²³Ne in the d5/2–s1/2–d3/2 shell model with a quadrupole force, spin 5/2

²³Ne is modelled as two protons and five neutrons outside an inert ¹⁶O core, in the finite basis of the orbits 0d5/2, 1s1/2 and 0d3/2 at ε = 0, 0.9 and 5.1 MeV. They interact only through the force −0.4 MeV·(r₁r₂/b²)² P₂(cos θ₁₂) between distinct nucleons, for oscillator orbitals of length b. Bound E, the lowest of the 1,219 levels with spin I = 5/2.

Bounds are rounded outwards (lower ones down, upper ones up). Gaps come from the printed numbers, and each set of other percentages is rounded to sum to 100%, counting any unlisted rest.

Diagonal elements of the interaction V, in MeV:
d5/2–d5/2, J = 0…5: −1.12, −0.74, −0.11, 0.46, 0.56, −0.40
d5/2–s1/2, J = 2, 3: 0.16, −0.80 (T = 0) and −0.16, 0.80 (T = 1)
d5/2–d3/2, J = 1…4: −0.87, 0.30, 0.43, −0.40 (T = 0) and −0.70, −0.08, 0.80, −0.16 (T = 1)
s1/2–s1/2, J = 0, 1: 0, 0
s1/2–d3/2, J = 1, 2: −0.80, −0.16 (T = 0) and 0.80, 0.16 (T = 1)
d3/2–d3/2, J = 0…3: −0.98, −0.20, 0.59, −0.20
Between J = 0 pairs in d5/2, s1/2, d3/2, V ≈ [−1.12, −1.39, −0.34; −1.39, 0, −1.13; −0.34, −1.13, −0.98].

Average over all determinants of protons (d5/2)², neutrons (d5/2)⁵. Pair counts times means of the unrounded V, isospin 0 then 1, are (35/6)·(−0.160) + (91/6)·0.224 for d5/2–d5/2. With Σε = 0, this centroid, taken without regard to spin, is 2.46.

H is the sum over 21 pairs of V + (ε₁ + ε₂)/6, whose lowest eigenvalues, with their (J, T), are at least −2.247 (0, 1), −2.146 (1, 0), −1.655 (3, 0) and −1.423 (2, 1). So E ≥ 21·(−2.247) ≥ −47.19. By Sasaki's bound one pair state holds at most (7 − 1)/2 = 3 pairs, so filling the multiplets gives E ≥ 9·(−2.247) + 9·(−2.146) + 3·(−1.655) ≥ −44.51.

Minimizing ⟨H⟩ over two-body density matrices that obey necessary conditions gives a lower bound. Coupled to good angular momentum, the matrix has 63 entries, with ⟨I²⟩ = 35/4 (which fixes the spin only on average) and ⟨T²⟩ ≥ 15/4. D, Q and G require ⟨O†O⟩ ≥ 0 for O = aa, a†a† and a†a, and T1 and T2 require ⟨O†O + OO†⟩ ≥ 0 for a†a†a† and a†a†a, in blocks labelled by the rank and isospin of O. Where a row's optimum clearly violates a block not yet imposed, one is named. The last row gives up isospin averaging, to fix exactly Z = 2 valence protons.
conditions | blocks, largest size | E ≥ | gap | violated eigenvalue | time
D | 10, 5 | −31.23 | 323% | G(1, 0): −3.5 | 40 ms
DQ | 20, 5 | −30.53 | 314% | G(1, 0): −2.5 | 50 ms
DG | 22, 8 | −11.38 | 74% | T2(5/2, 1/2): −0.13 | 80 ms
DQG | 32, 8 | −11.38 | 74% | T2(5/2, 1/2): −0.13 | 0.1 s
+T1 | 45, 22 | −10.80 | 67% | T2(5/2, 1/2): −0.11 | 0.2 s
+T2 | 60, 66 | −8.23 | 34% | – | 1 s
+sharp Z | 64, 130 | −6.87 | 17% | – | 13 s
From above, diagonalization (4,882 states, 0.3 s) gives −5.50. So −6.87 ≤ E ≤ −5.50 MeV, with the lower bound from the +sharp Z row, whose own certificate isn't printed. Gaps to that upper bound are shares of 7.96 MeV, the trial state's gain below the centroid.

In the trial state, the DQG certificate's squares make up its gap of 5.88 MeV (G 64%, D 36%). Of its 12 G blocks, these matter most. Listed, from unrounded values, are the lowest eigenvalue at the DQ optimum, the MeV lost if the block is dropped, its squares' value in the trial state, and the main transitions in its leading square.
block | eigenvalue | loss | value | transitions
(1, 0) | −2.50 | 2.6 | 0.43 | 52% d3/2→d5/2, 33% d3/2→d3/2, 7% s1/2→s1/2
(3, 0) | −1.20 | 1.4 | 1.06 | 27% s1/2→d5/2, 25% d5/2→s1/2, 24% d5/2→d5/2
(2, 0) | −1.20 | 0.81 | 1.01 | 68% d3/2→d5/2, 18% d5/2→d5/2, 5% d3/2→s1/2
(1, 1) | −0.66 | 0.78 | 1.27 | 56% d3/2→d5/2, 17% s1/2→s1/2, 15% d5/2→d5/2

The orbits' occupations (uncertified), and the number of pairs in the fullest J = 0 isotriplet:
optimum | d5/2 | s1/2 | d3/2 | pairs
DQ | 4.10 | 2.00 | 0.90 | 13.37
DQG | 4.77 | 1.54 | 0.69 | 1.62
+T1 | 4.58 | 1.43 | 0.99 | 1.47
+T2 | 5.25 | 1.23 | 0.52 | 1.11
diagonalization | 4.68 | 1.57 | 0.75 | 0.98

The lowest level of each of these spins, with the same H, has these two lower bounds and upper bound:
I | DQG | +T2, proton number fixed exactly | E ≤
1/2 | −12.06 | −7.74 | −6.63
3/2 | −11.83 | −7.43 | −6.21
5/2 | −11.38 | −6.87 | −5.50
7/2 | −10.72 | −6.02 | −4.52
9/2 | −9.85 | −4.87 | −3.30
11/2 | −8.76 | −3.41 | −1.76
13/2 | −7.42 | −1.63 | −0.09
These figures can't order I = 3/2 or 5/2 against I = 1/2. Above the I = 1/2 level, I = 7/2 lies at 0.61 to 3.22, I = 9/2 lies at 1.76 to 4.44 and I = 11/2 lies at 3.22 to 5.98 MeV, and I = 13/2 lies above it too.